Rydberg blockade on a 26-site patch of the honeycomb lattice, at detuning Δ = 2

26 atoms sit on a triangular grid of spacing 1 (dots are empty):
 .   .   .   .   1   .   .   .
   .   2   3   .   4   5   .
 6   7   .   8   9   .  10  11
   .  12  13   .  14  15   .
 .  16   .  17  18   .  19   .
   .  20  21   .  22  23   .
 .   .   .  24  25   .   .   .
   .   .   .   .  26   .   .
A radius of 2.3 blockades 105 pairs. No such pair may be doubly excited. In units of half the Rabi frequency, H = −Σ σˣᵢ − Δk on the allowed configurations, where k counts excited atoms and Δ = 2. Bound the lowest energy E₀.

Bounds, including those on Hψ/ψ, ⟨k⟩ and the cliques' levels, are rounded outwards (lower ones down, upper ones up). Widths come from the printed bounds.

Keeping the blockade only inside the cliques {1,3,4,8,9}, {2,6,7}, {5,10,11}, {12,13,16,17,20,21}, {14,15,18,19,22,23}, {24,25,26} enlarges the space, which can only lower the energy. Each clique is then a superatom whose drive grows as √size, with lowest level −(2 + √(4 + 4×6))/2 > −3.646, −(2 + √(4 + 4×5))/2 > −3.45 and −(2 + √(4 + 4×3))/2 = −3, so E₀ ≥ −2×3.646 − 3.45 − 3×3 = −19.742.

Off-diagonal elements are ≤ 0, so E₀ ≥ min Hψ/ψ for any ψ > 0 (Barta). The N(k) configurations with k excitations leave at most F(k) atoms free to be excited. Take ψ = 0.76ᵏ. Then Hψ/ψ (last column) is lowest for an excited set that leaves the most free:
k | N | such a set | its free atoms | F | −k/0.76 − 2k − 0.76F ≥
0 | 1 | {} | {1…26} | 26 | −19.76
1 | 26 | {6} | {1,3,4,5,8,9,10,11,13,14,15,17…26} | 21 | −19.28
2 | 220 | {1,11} | {2,6,7,12,13,14,16,17,18,20…26} | 16 | −18.8
3 | 746 | {6,20,26} | {1,3,4,5,8,9,10,11,14,15,18,19} | 12 | −19.07
4 | 997 | {1,2,11,16} | {14,18,22…26} | 7 | −18.59
5 | 461 | {1,2,11,14,16} | {24,25,26} | 3 | −18.86
6 | 44 | {1,2,10,16,18,26} | {} | 0 | −19.9
So this ψ gives E₀ ≥ −19.90. From above, ψ = 1ᵏ weights the rows by N×1ᵏ ≈ 1, 26, 220, 746, 997, 461, 44. The unrounded weights give ⟨k⟩ ≥ 3.711, so E₀ ≤ −(2 + 2/1)⟨k⟩ ≤ −14.84.

Now let ψ be any function of k. Barta gives E₀ ≥ −18.91 if every ratio r(k) = ψ(k+1)/ψ(k) has F(k)r(k) ≤ 18.91 − 2k − k/r(k−1). Rounding each down:
  r(0) = 18.91/26 → 0.7273
  r(1) = (18.91 − 2 − 1/0.7273)/21 → 0.7397
  r(2) = (18.91 − 4 − 2/0.7397)/16 → 0.7628
  r(3) = (18.91 − 6 − 3/0.7628)/12 → 0.748
  r(4) = (18.91 − 8 − 4/0.748)/7 → 0.7946
  r(5) = (18.91 − 10 − 5/0.7946)/3 → 0.8725
and finally 18.91 − 12 − 6/0.8725 ≈ 0.033 ≥ 0. This is a tridiagonal eigenproblem with squared off-diagonals (k+1)F(k) = 26, 42, 48, 48, 35, 18. Rayleigh's upper bound replaces F(k) by its mean (k+1)N(k+1)/N(k), giving 26, 2²×220/26 ≈ 33.8, 3²×746/220 ≈ 30.5, 4²×997/746 ≈ 21.4, 5²×461/997 ≈ 11.6, 6²×44/461 ≈ 3.44.

Barta's and Rayleigh's bounds, each optimized separately, with parameters counted after symmetry and widths relative to the 4.1674 that driving provably gains below −12:
  ψ(k), from the two tridiagonal eigenvalues (6 parameters): [−18.9060, −15.0373], 93%
  a factor per excited atom (26 parameters, 0.2 s): [−19.1738, −16.0190], 76%
  × a function of k (31 parameters, 0.3 s): [−17.8979, −16.0374], 45%
  × a factor per free atom (57 parameters, 0.9 s): [−16.6887, −16.1463], 13%
  eigenvector (all 2495 configurations): [−16.1675, −16.1674]

Elsewhere ψ(k) gives [−5.21, −4.69] at Δ = −4, [−11.92, −9.47] at Δ = 0 and [−120.90, −120.17] at Δ = 20. For large Δ the ends approach −6Δ − 18/Δ and −6Δ − 3.44/Δ.